Lower bounds from smaller clusters, for charges (−1, +6, −3, −2) of masses (10, 2, 1.5, 1)

Four point charges move in continuous three-dimensional space, with H = Σ pᵢ²/2mᵢ + Σᵢ<ⱼ qᵢqⱼ/rᵢⱼ and ħ = 1. Particles 1 to 4 have charges −1, +6, −3, −2 and masses 10, 2, 1.5, 1. E is the bottom of the spectrum, at zero total momentum. Labels such as 12 name groups of particles. Bound E by splitting H.

Bounds are rounded outwards (lower ones down, upper ones up), with each ν in the sums over pairs rounded down. Gaps, and percentages of them, come from the printed numbers.

If H is split into pieces, E is at least the sum of their ground energies. An attraction −g/r with kinetic energy νk²/2, where the momentum k is conjugate to the separation, has the ground energy −g²/(2ν). An isolated pair has ν = 1/mᵢ + 1/mⱼ:
attracting pairs | g | ν | energy alone
12 | 6 | 0.6 | −30
23 | 18 | 7/6 | −972/7
24 | 12 | 1.5 | −48

Drop the repulsions (13, 14, 34) and divide each particle's kinetic energy equally among its attractions. Rounded down, the pairs get ν₁₂ = 4/15; ν₂₃ = 5/6; ν₂₄ = 7/6, so E ≥ −½[36/(4/15) + 324/(5/6) + 144/(7/6)] ≥ −323.62. Better, particle 2 gives 0.43 to 12 and 0.57 to 23. Then ν₁₂ = 0.315; ν₂₃ = 0.9516; ν₂₄ = 1, and E ≥ −½[36/0.315 + 324/0.9516 + 144/1] ≥ −299.39.

At zero total momentum p₁ can be eliminated, and any combination Σcₙpₙ with cⱼ − cᵢ = 1 (and c₁ = 0) is conjugate to the separation of i and j. A semidefinite program picks
k₁₂ = p₂ + 0.758p₃ + 0.618p₄, ν₁₂ = 0.44
k₂₃ = −0.33p₂ + 0.67p₃ − 0.034p₄, ν₂₃ = 1.128
k₂₄ = −0.166p₂ − 0.072p₃ + 0.834p₄, ν₂₄ = 1.336
To three decimals, Σνk² is 0.6p₂² + 0.766p₃² + 1.099p₄² + 0.2p₂·p₃ + 0.199p₂·p₄ + 0.2p₃·p₄, and twice the kinetic energy is 0.6p₂² + 0.767p₃² + 1.1p₄² + 0.2p₂·p₃ + 0.2p₂·p₄ + 0.2p₃·p₄. Unrounded, the latter minus the former is positive semidefinite. So E ≥ −½[36/0.44 + 324/1.128 + 144/1.336] ≥ −238.42.

A triple can also keep part of a repulsion. Each takes a positive part of the kinetic form, which fixes its three ν (rounded here, with their shares of the isolated values; the rest of each is spent in triples that lack that pair). Its energy is at least inf (hφ)/φ for its Hamiltonian h and any φ > 0 (Barta). Here log φ is a polynomial of 255 terms in compactified distances, and Bernstein expansions verify the infimum. With optimized shares:
123: potential −3.66/r₁₂ − 9.9/r₂₃ + 3/r₁₃, with ν₁₂ = 0.3033 (51%), ν₂₃ = 0.6430 (55%), ν₁₃ = 0.3055 (40%). Its pair 23 alone would have −76.21, and the triple is above −79.480.
124: potential −2.34/r₁₂ − 3.36/r₂₄ + 2/r₁₄, with ν₁₂ = 0.2451 (41%), ν₂₄ = 0.5203 (35%), ν₁₄ = 0.3097 (28%). Its pair 12 alone would have −11.17, and the triple is above −14.469.
234: potential −8.1/r₂₃ − 8.64/r₂₄ + 6/r₃₄, with ν₂₃ = 0.5213 (45%), ν₂₄ = 0.9277 (62%), ν₃₄ = 0.8359 (50%). Its pair 23 alone would have −62.93, and the triple is above −69.443.
So E ≥ −79.480 − 14.469 − 69.443 ≥ −163.40.

From above, 200 correlated Gaussians give E ≤ −161.51, in ball arithmetic. Relative to that energy:
pieces | E ≥ | gap | seconds
pairs, equal shares | −323.62 | 100% | –
pairs, tuned shares | −299.39 | 85% | –
pairs, mixed momenta | −238.42 | 48% | 0.04
triples | −163.40 | 1.2% | 68
Thus −163.40 ≤ E ≤ −161.51, from the row for triples. Triples close 98% of the gap that pairs leave.

The rest is uncertified. The triples' own trial energies add up to −162.90, so up to about 26% of their gap comes from bounding them, and the rest from the splitting. With the repulsions dropped, the best triples would give about −236. In the Gaussian state the repulsion is 20.6 (13), 7.24 (14) and 24.3 (34), or 68% of the pairs' gap of 76.91. Each triple's mean in that state exceeds its bound. The last column is the loss, relative to |E|, of the best splitting without that triple and its copies.
triple | mean | excess, over all copies | loss without it
123 | −78.803 | 0.677 | 16%
124 | −14.059 | 0.410 | 5.2%
234 | −68.650 | 0.793 | 21%

The relaxations' optimal ⟨1/r⟩, beside the Gaussian state's:
pairs | coupling | pairs' optimum | triples' optimum | Gaussians
12 | −6 | 13.6 | 8.5 | 8.29
13 | +3 | dropped | 6.8 | 6.87
14 | +2 | dropped | 3.6 | 3.62
23 | −18 | 16.0 | 15 | 15.0
24 | −12 | 8.98 | 4.8 | 4.58
34 | +6 | dropped | 4.1 | 4.05